A spin glass with local fields on the square lattice, repeating every 30 sites

The infinite square lattice consists of the integer points (x, y), with metric R² = x² + y². Spins σ = ±1 have H = −Σ J σσ′ − Σ η σ, with bonds on the pairs at R² = 1. The couplings have periods (6,0) and (0,5). Counting x from 0 along each row, the rows y = 0 to 4 of a cell are abcdef, ghijkl, mnopqr, stuvwx, yzABCD. Two letters name a bond, which may cross into the next cell. Unless listed, J = 1 and η = 0.

Sample 1: J = −1 on bh; η = −1 on p; η = 1 on k, t, x; η = −2 on D; η = 2 on d.
Sample 2: J = −1 on ab, ag, dB, ij, ms, no, pq, zA, BC; η = −1 on d, k, m, o, y; η = 1 on b, c, g, i, t, z; η = −2 on j, s, u, D; η = 2 on C.
Sample 3: J = −1 on dj, hi, wx, zA; η = −1 on u, D; η = 1 on c, x, A; η = −2 on f, i, m; η = 2 on k, o.
Sample 4: J = −1 on bh, cd, ef, eC, fD, gm, jk, kq, st, sy, AB; η = −1 on h, n, o, D; η = 1 on p, q, r, t, B; η = −2 on k, l, s, x, A; η = 2 on b, g, z.

Bound each sample's ground-state energy per cell, E₀, over all configurations of the infinite lattice.

Per cell, E = −S + 2W, where S is the sum of the strengths |J| and |η|, and W is that sum over the broken (positive) terms. A loop with a negative product of J, or a path [a…b] with a negative product of J and its two end fields, must break one of these terms. If such loops and paths are weighted so that those through each term add to at most its strength, their total weight is at most W. Those tried here repeat no letter, paths have at most 6 terms, and loops must close in the infinite lattice.

Sample 1 has S = 68. Its shortest candidate has 3 terms ([xD]), and the best weights give W ≥ 1. Breaking xD in every cell would pay for it, but gives abhg no break. Allowing up to 4, 5 terms (6, 24 candidates) gives 3, 4.
The certificate puts weight 1 on [xD], bcih, [kqp], [dBCD]. So E₀ ≥ −68 + 2·4 = −60.
Setting σ = +1 on the whole cell breaks bh, p, D (a single letter is a field), so W = 4 and E₀ = −60. The shortest loops and paths proved 25% of W.

Sample 2 has S = 81. Its shortest candidates have 3 terms ([CD], [cd], [gm], [io], [ms], [st], [tu], [yz]), and the best weights give W ≥ 6. Breaking cd, io, yz, CD, m, t in every cell would pay for these, but gives aflg no break. Allowing up to 4, 5 terms (46, 118 candidates) gives 13, 14.
The certificate puts weight 1 on [gm], [io], [st], [yz], [CD], aflg, bcAz, jkqp, mrxs, nout, vwCB, [cdj], [keC], [dBAu]. So E₀ ≥ −81 + 2·14 = −53.
Setting σ = +1 only on b, c, g, h, i, m, n, A, B breaks bz, cd, gl, io, mr, nt, pq, uA, vB, m, t, z, C, so W = 14 and E₀ = −53. The shortest loops and paths proved 43% of W.

Sample 3 has S = 75. Its shortest candidates have 3 terms ([ci], [io], [ou], [uA], [xD]), and the best weights give W ≥ 4. Breaking ci, io, xD, u in every cell would pay for these, but gives bcAz no break. Allowing up to 4, 5 terms (22, 45 candidates) gives 19/2, 11.
The certificate puts weight 1 on [ou], dekj, hion, tuAz, wxDC, [flk], [icA], [msx], [cbaf], [ijpo], [kqrm]. So E₀ ≥ −75 + 2·11 = −53.
Setting σ = −1 on the whole cell breaks dj, hi, wx, zA, c, k, o, x, A, so W = 11 and E₀ = −53. The shortest loops and paths proved 36% of W.

Sample 4 has S = 85. Its shortest candidates have 3 terms ([gh], [gl], [lr], [nt], [op], [rx], [zA]), and the best weights give W ≥ 6. Breaking gh, gl, nt, op, zA, r in every cell would pay for these, but gives afDy no break. Allowing up to 4, 5 terms (49, 146 candidates) gives 15, 16.
The certificate puts weight 1 on [gh], [gl], [op], [rx], [zA], cdji, efDC, klrq, mnts, uvBA, [bcA], [qwx], [zyD], [bafl], [kedB], [nout]. So E₀ ≥ −85 + 2·16 = −53.
Setting σ = −1 only on c, e, h, i, k, l, m, n, o, r, s, u, x, A, D breaks bc, de, fl, gh, gl, ij, nt, op, qr, tu, uv, wx, yD, zA, CD, r, so W = 16 and E₀ = −53. The shortest loops and paths proved 38% of W. A ground state can break terms with spare strength only at zero density, and here these are ag, ay, bh, bz, gm, hi, hn, io, jk, jp, mr, pq, pv, sx, sy, tz, vw, wC, xD, BC, k, s.

All this took 0.3 s, with the cell's loops and paths already listed.